Random springs in a harmonic zigzag chain: the zero-point energy

Atoms of mass 1 on the infinite zigzag chain (short bonds join i to i + 1, and long bonds i to i + 2) have one displacement x each. A site has 2 short bonds and 2 long bonds. A bond costs ½K(x_i − x_j)², with K = 2 (short) and 1 (long), and each site has a tether 2x². Independently, with probability 3/4, each bond has its stiffness multiplied by 9.
Bound the quantum ground-state energy per atom, e, with ħ = 1.

Bounds and ranges, including those in percent, are rounded outwards (lower ends down, upper ends up). Gaps and other percentages come from the printed bounds.

Let ξ = 1 or 9 be the factor on a bond's stiffness, so that ξ_k = ⟨ξᵏ⟩ = 7, 61, 547, 4921. With D the force-constant matrix in mass-weighted coordinates, e = ½ tr √D per atom. This is 1.557086 to 1.557087 if every ξ = 1, and 3.624343 to 3.624344 if every ξ = 9. It is jointly concave in the ξ's and, as a trace norm, jointly convex in their square roots. By Jensen's inequality, the uniform crystal with ξ = 7 gives e ≤ 3.238, and that with ξ = 25/4 = ⟨√ξ⟩² gives e ≥ 3.080. Raising one ξ lowers D^(−1/2), and with it the slope of e in any other, so e is also concave in the probability. Two pure domains thus give e ≥ 1/4 × 1.557086 + 3/4 × 3.624343 ≥ 3.107.

At most μ₀ = 1 mode per atom can have ω > 0. The moments μ_k = tr Dᵏ per atom are sums over closed walks on the springs. Staying on one has the weight K(1/m_i + 1/m_j), and stepping to another at the same atom ±K/m (a tether is a spring with one end fixed). Using one bond j times brings a factor ξ_j:
μ₁ = 4 + 6ξ₁ = 46
μ₂ = 16 + 48ξ₁ + 20ξ₂ + 26ξ₁² = 2846
μ₃ = 64 + 288ξ₁ + 240ξ₂ + 312ξ₁² + 72ξ₃ + 252ξ₁ξ₂ + 48ξ₁³ = 195460
μ₄ = 256 + 1536ξ₁ + 1920ξ₂ + 2496ξ₁² + 1152ξ₃ + 4032ξ₁ξ₂ + 768ξ₁³ + 272ξ₄ + 1184ξ₁ξ₃ + 594ξ₂² + 1156ξ₁²ξ₂ − 128ξ₁⁴ = 14095942

Now 2e sums ω over the modes, and μ_k sums ω²ᵏ. By Hölder's inequality, e ≤ ½√(μ₀μ₁) ≤ 3.3912 and e ≥ ½√(μ₁³/μ₂) ≥ 2.9240. Polynomials that are nonnegative for ω ≥ 0 and have no odd power beyond ω, summed over the modes, do better:
(ω − 4)²(ω − 8)²(ω² + 24ω + 176) = ω⁶ − 192ω⁴ + 19200ω² − 110592ω + 180224 ≥ 0, so 221184e ≤ 180224μ₀ + 19200μ₁ − 192μ₂ + μ₃, or e ≤ 3.2211.
ω(ω − 6)²(ω − 9)²(31ω³ + 930ω² + 9999ω + 40500) = 31ω⁸ − 7578ω⁶ + 698463ω⁴ − 36452916ω² + 118098000ω ≥ 0, so 236196000e ≥ 36452916μ₁ − 698463μ₂ + 7578μ₃ − 31μ₄, or e ≥ 3.1043.

Such polynomials with n double roots need the moments up to μ_2n, and the best roots are Gauss nodes. The moments are exact, from an expansion in the fluctuations of ξ with the listed number of terms.
n | μ_2n/μ_(2n−1) | terms | e ≥ | e ≤ | gap/upper bound | seconds from n − 1 to n
2 | 72.1 | 91 | 3.114 | 3.217 | 3.2% | 0.003
3 | 75.5 | 545 | 3.162 | 3.197 | 1.1% | 0.005
4 | 77.2 | 2972 | 3.1796 | 3.1925 | 0.40% | 0.01
5 | 78.2 | 14984 | 3.1866 | 3.1915 | 0.15% | 0.06
6 | 78.9 | 72119 | 3.18932 | 3.19120 | 0.059% | 0.3
8 | 79.8 | 1551881 | 3.190804 | 3.191076 | 0.0085% | 9
In all, 3.190804 ≤ e ≤ 3.191076.

The random mixture lies 2.679% to 2.689% above two pure domains. At other probabilities, with n = 7:
probability | μ₁ | μ₂ | e ≥ | e ≤ | excess over domains
0.1 | 14.8 | 366.64 | 1.80608 | 1.80656 | 2.39% to 2.43%
0.25 | 22 | 814 | 2.16183 | 2.16255 | 4.23% to 4.28%
0.5 | 34 | 1726 | 2.70553 | 2.70637 | 4.43% to 4.47%
0.9 | 53.2 | 3617.84 | 3.45601 | 3.45664 | 1.12% to 1.15%